A triangle in the magnetic field B = 8

The vertices are (0, 0), (4, 2) and (1, 2). Bound the lowest eigenvalue λ₁ of the continuum (−i∇ − A)², with curl A = B and hard walls.

Bounds, including that on |A|, are rounded outwards (lower ones down, upper ones up). Percentages come from the printed bounds.

The flux is 8×3/2π = 3.82 quanta. Take A = B(0.3x − 0.7y + 0.6, 0.3x − 0.3y − 0.1).

corner | A/B | squared
(0, 0) | (0.6, −0.1) | 0.37
(4, 2) | (0.4, 0.5) | 0.41
(1, 2) | (−0.5, −0.4) | 0.41

So |A| ≤ 0.641B, and by the triangle inequality no √λₙ moves faster than 0.641 per unit of B. If the bound so carried for level n exceeds Ritz value n − 1, Lehmann–Goerisch restores tight lower bounds below n. Each step thus spends at least one level. At B = 0, where Lehmann–Goerisch starts the chain from Liu's bound on a higher level, 10.180 ≤ λ₁ ≤ 10.181. Each row carries one bound to the next field, checks it against the Ritz value below it, and encloses λ₁ there.

at the old B | new B | carried bound | Ritz | λ₁
λ₂₆ ≥ 144.0 | 0.05 | (√144.0 − 0.03205)² ≥ 143.2 | λ₂₅ ≤ 136.8 | 10.18 to 10.19
λ₂₄ ≥ 131.9 | 0.1 | (√131.9 − 0.03205)² ≥ 131.1 | λ₂₃ ≤ 129.6 | 10.18 to 10.19
λ₂₂ ≥ 121.8 | 0.15 | (√121.8 − 0.03205)² ≥ 121.0 | λ₂₁ ≤ 118.5 | 10.18 to 10.19
λ₂₀ ≥ 112.6 | 0.2 | (√112.6 − 0.03205)² ≥ 111.9 | λ₁₉ ≤ 109.0 | 10.18 to 10.19
λ₁₉ ≥ 107.5 | 0.3 | (√107.5 − 0.0641)² ≥ 106.1 | λ₁₈ ≤ 103.2 | 10.18 to 10.19
λ₁₇ ≥ 100.2 | 0.7 | (√100.2 − 0.2564)² ≥ 95.13 | λ₁₆ ≤ 93.66 | 10.19 to 10.20
λ₁₆ ≥ 92.96 | 0.8 | (√92.96 − 0.0641)² ≥ 91.72 | λ₁₅ ≤ 89.42 | 10.20 to 10.21
λ₁₅ ≥ 88.72 | 0.9 | (√88.72 − 0.0641)² ≥ 87.51 | λ₁₄ ≤ 85.75 | 10.20 to 10.21
λ₁₄ ≥ 85.03 | 1.5 | (√85.03 − 0.3846)² ≥ 78.08 | λ₁₃ ≤ 77.12 | 10.25 to 10.26
λ₁₃ ≥ 76.49 | 1.65 | (√76.49 − 0.09615)² ≥ 74.81 | λ₁₂ ≤ 73.61 | 10.26 to 10.27
λ₁₂ ≥ 73.12 | 1.95 | (√73.12 − 0.1923)² ≥ 69.86 | λ₁₁ ≤ 69.29 | 10.29 to 10.30
λ₁₁ ≥ 68.84 | 2.45 | (√68.84 − 0.3205)² ≥ 63.62 | λ₁₀ ≤ 62.98 | 10.36 to 10.37
λ₁₀ ≥ 62.65 | 2.75 | (√62.65 − 0.1923)² ≥ 59.64 | λ₉ ≤ 59.09 | 10.41 to 10.42
λ₉ ≥ 58.80 | 3.4 | (√58.80 − 0.41665)² ≥ 52.58 | λ₈ ≤ 51.93 | 10.53 to 10.54
λ₈ ≥ 51.82 | 3.7 | (√51.82 − 0.1923)² ≥ 49.08 | λ₇ ≤ 48.60 | 10.60 to 10.61
λ₇ ≥ 48.50 | 4.6 | (√48.50 − 0.5769)² ≥ 40.79 | λ₆ ≤ 40.63 | 10.82 to 10.84
λ₆ ≥ 40.51 | 5.05 | (√40.51 − 0.28845)² ≥ 36.92 | λ₅ ≤ 36.39 | 10.96 to 10.97
λ₅ ≥ 36.36 | 5.7 | (√36.36 − 0.41665)² ≥ 31.50 | λ₄ ≤ 31.11 | 11.17 to 11.18
λ₄ ≥ 31.08 | 6.75 | (√31.08 − 0.67305)² ≥ 24.02 | λ₃ ≤ 23.90 | 11.56 to 11.57
λ₃ ≥ 23.87 | 7.8 | (√23.87 − 0.67305)² ≥ 17.74 | λ₂ ≤ 17.63 | 12.01 to 12.02
λ₂ ≥ 17.61 | 8 | (√17.61 − 0.1282)² ≥ 16.55 | λ₁ ≤ 12.11 | 12.1060 to 12.1063

After 21 steps with 526 quintic functions (6.9 s), 12.1060 ≤ λ₁ ≤ 12.1063, a width of 0.016% of the magnetic shift, which is about 12.1063 − 10.180 = 1.9263. The Landau bound λ₁ ≥ B reaches 66% of λ₁, and the diamagnetic bound, which is the field-free 10.180, reaches 84%. Uncertified, the field-free state has the position covariance C ≈ [0.116, 0.0328; 0.0328, 0.0594], so its shift B² det C/tr C ≈ 2.12 in the best linear gauge is 1.10 times the true one.